Weighted clusters for the transverse-field Ising model on a modulated face-centred cubic lattice, J = (0.4, −0.4, 1, 0.5), h = 3

Spins 1/2 with Pauli matrices X, Y, Z sit on an infinite face-centred cubic lattice with a periodic pattern of couplings. Its 3D cell has one site (A), and A(1,0,0) is A shifted by (1,0,0) cells. Each cell's six bonds form four symmetry classes:
class 1, J₁ = 0.4: A–A(1,0,0), A–A(1,−1,0) (making sheets)
class 2, J₂ = −0.4: A–A(1,0,1) (making chains)
class 3, J₃ = 1: A–A(0,0,1), A–A(0,1,1) (making sheets)
class 4, J₄ = 0.5: A–A(0,1,0) (making chains)
H = Σ J ZᵢZⱼ − h Σ Xᵢ counts each bond once, with h = 3. Bound the ground-state energy per site, e.

Bounds are rounded outwards (lower ones down, upper ones up), and a tiny safety margin can shift even round values. Gaps and percentages come from the printed numbers.

Let z₁, z₂, z₃, z₄ be the means of ⟨ZZ⟩ over each class and x that of ⟨X⟩ over the sites. Then e = 0.8 z₁ − 0.4 z₂ + 2z₃ + 0.5 z₄ − 3x. A site's X term anticommutes with its half of its bonds, of norm 3.7. Their squares add, so e ≥ −√(3² + 3.7²) ≥ −4.7635.

Any state bounds e from above. These repeat a unit along the given cell vectors, perhaps with commuting or disjoint gates on top, so that interval arithmetic can evaluate them on the infinite lattice.
optimized unit | repeated by | e ≤
two unentangled spins | (1,0,1) (1,−1,−1) (0,1,0) | −3.5333
two spins with 12 commuting gates exp(−iθSᶻSᶻ), one a bond, in local axes | (1,0,1) (1,−1,−1) (0,1,0) | −3.5475
one 10-site cluster | (2,−1,2) (1,2,1) (1,−1,−1) | −3.5406
one 4-site cluster joined by one 4-site gate | (1,1,1) (1,−1,1) (1,−1,−1) | −3.5446

For Anderson's cluster bound, spread one cell's total couplings, 0.8 for z₁, −0.4 for z₂, 2 for z₃, 0.5 for z₄ and −3 for x, over the matching terms in a cluster, to make an operator W. Averaged over its symmetry copies, ⟨W⟩ = e in the ground state, so e ≥ λ for its lowest eigenvalue λ. The weights can be tuned, and other terms added with weights that cancel over equivalent places, since neither changes that average. These are five of 38 clusters tried with tuned weights, each the best trade-off of bound and simplicity in its size range, except II, picked as a weaker contrast:
I, a class-2 bond with four of its 18 neighbours: A, A(1,0,1), A(1,0,0), A(0,0,1), A(1,−1,0), A(0,1,1)
II, a class-4 bond with four of its 18 neighbours: A, A(0,1,0), A(0,0,−1), A(0,1,1), A(1,0,0), A(−1,1,0)
III, a class-2 bond with four of its 18 neighbours and two further sites: A, A(1,0,1), A(1,0,0), A(0,0,1), A(1,−1,0), A(0,1,1), A(1,−1,−1), A(0,1,2)
IV, A with ten of its twelve neighbours: A, A(0,1,0), A(0,−1,0), A(0,0,1), A(0,0,−1), A(0,1,1), A(0,−1,−1), A(1,0,0), A(−1,0,0), A(1,−1,0), A(−1,1,0)
V, A with its twelve neighbours: A, A(0,1,0), A(0,−1,0), A(1,0,1), A(−1,0,−1), A(0,0,1), A(0,0,−1), A(0,1,1), A(0,−1,−1), A(1,0,0), A(−1,0,0), A(1,−1,0), A(−1,1,0)

The table has certified lower bounds on e, with the number of free weights in brackets. The gap is from a row's best bound to the best trial state's energy, relative to that energy's magnitude, 3.5475.
cluster | sites | bonds by class | equal weights | tuned weights | added pair terms | added three-site terms | gap | seconds
I | 6 | 4+1+4+2 | −3.8287 | −3.6379 (1) | none free | none free | 2.5% | 0.1
II | 6 | 4+2+4+1 | −3.7058 | −3.6699 (2) | none free | none free | 3.5% | 0.1
III | 8 | 4+1+8+2 | −3.7464 | −3.6138 (3) | −3.6082 (8) | −3.6075 (29) | 1.7% | 0.7
IV | 11 | 8+4+8+6 | −3.7372 | −3.5768 (7) | −3.5752 (15) | −3.5747 (81) | 0.77% | 15
V | 13 | 12+6+12+6 | −3.6438 | −3.5628 (11) | −3.5576 (28) | not run | 0.28% | 14
On V, tuned weights close 84% of the gap from −3.6438 and added pair terms 5.4%.

Number the sites of IV from 1 to 11. Each row's terms share its weight evenly.
for | terms | equal weight | mean in a ground state of that W | tuned weight
z₁ | 1–8, 1–9, 1–10, 1–11 | 0.4 | −0.483 | 0.83
z₁ | 2–8, 2–11, 3–9, 3–10 | 0.4 | −0.472 | −0.03
z₂ | 4–9, 5–8, 6–11, 7–10 | −0.4 | 0.479 | −0.4
z₃ | 1–4, 1–5, 1–6, 1–7 | 1 | −0.683 | 1.73
z₃ | 2–5, 2–6, 3–4, 3–7 | 1 | −0.657 | 0.27
z₄ | 1–2, 1–3 | 1/6 | 0.637 | 0.16
z₄ | 4–6, 5–7 | 1/6 | 0.500 | 0.2
z₄ | 8–10, 9–11 | 1/6 | 0.198 | 0.14
x | 1 | −3/11 | 0.422 | −1.43
x | 2, 3 | −6/11 | 0.624 | −0.03
x | 4, 5, 6, 7 | −12/11 | 0.630 | −1.08
x | 8, 9, 10, 11 | −12/11 | 0.829 | −0.46
Equal weights let x be 0.422 on site 1 but 0.829 on the equivalent site 8. Tuning gives these two terms the weights −1.4 and −0.12, and both means become 0.630 in a mixture of the tuned W's lowest states. With these rounded weights, interval Cholesky factorization proves W ≥ −3.5769, so e ≥ −3.5769. The table's −3.5768 comes from a separate certificate, with the weights tuned to seven decimals.

That optimum still tells apart operators that the lattice makes equivalent. Added terms equalize the set below, the best of up to four tried, using two of the eight further free weights.
added terms | mean beforehand | weight
Y₁Y₂, Y₁Y₃ | 0.009 | −0.05
Y₄Y₆, Y₅Y₇ | 0.016 | −0.04
Y₉Y₁₁, Y₈Y₁₀ | 0.032 | 0.09
The twelve earlier weights are now 0.84, −0.04, −0.4, 1.73, 0.27, 0.1, 0.1, 0.3, −1.47, −0.05, −1.21, −0.27. With this rounding, W ≥ −3.5759, so e ≥ −3.5759, a gain of 0.001. The table's −3.5752 comes from a separate certificate, with all 15 free weights tuned to seven decimals.

The best lower bound is the table's entry for V with added pair terms, whose certificate isn't printed. So −3.5576 ≤ e ≤ −3.5475, which is 0.0142 to 0.0243 below the unentangled state's −3.5333. Diagonalizing 15 sites with periods (2,1,1) (2,−2,1) (1,−2,−2) gives an uncertified −3.2101, which the upper bound rules out for the infinite lattice.
uncertified mean | optimum of cluster V | best trial state | difference × coefficient in e
z₁ | −0.6402 | −0.6682 | −0.0224
z₂ | 0.6389 | 0.6688 | −0.0120
z₃ | −0.6521 | −0.6757 | −0.0472
z₄ | 0.6251 | 0.6599 | 0.0174
x | 0.5994 | 0.5747 | 0.0741
The last column adds up to 0.0099, which differs from cluster V's gap of 0.0101 owing to rounding.

Retuning cluster IV, without added terms, at other values of h gives these bounds, beside some of its uncertified means:
h | e ≥ | x
0 | −2.7001 | 0.00
1 | −2.7930 | 0.19
2 | −3.0767 | 0.38
4 | −4.3379 | 0.86
5 | −5.2462 | 0.94
7 | −7.1627 | 0.97
Used as a trial state at another h, the original ground state has energy e + (−x)(h − 3), which can't be below that row's bound. Since e ≤ −3.5475, h = 4 gives x ≤ (−4.3379 + 3.5475)/(−1) ≤ 0.791 and h = 2 gives x ≥ (−3.0767 + 3.5475)/1 ≥ 0.470.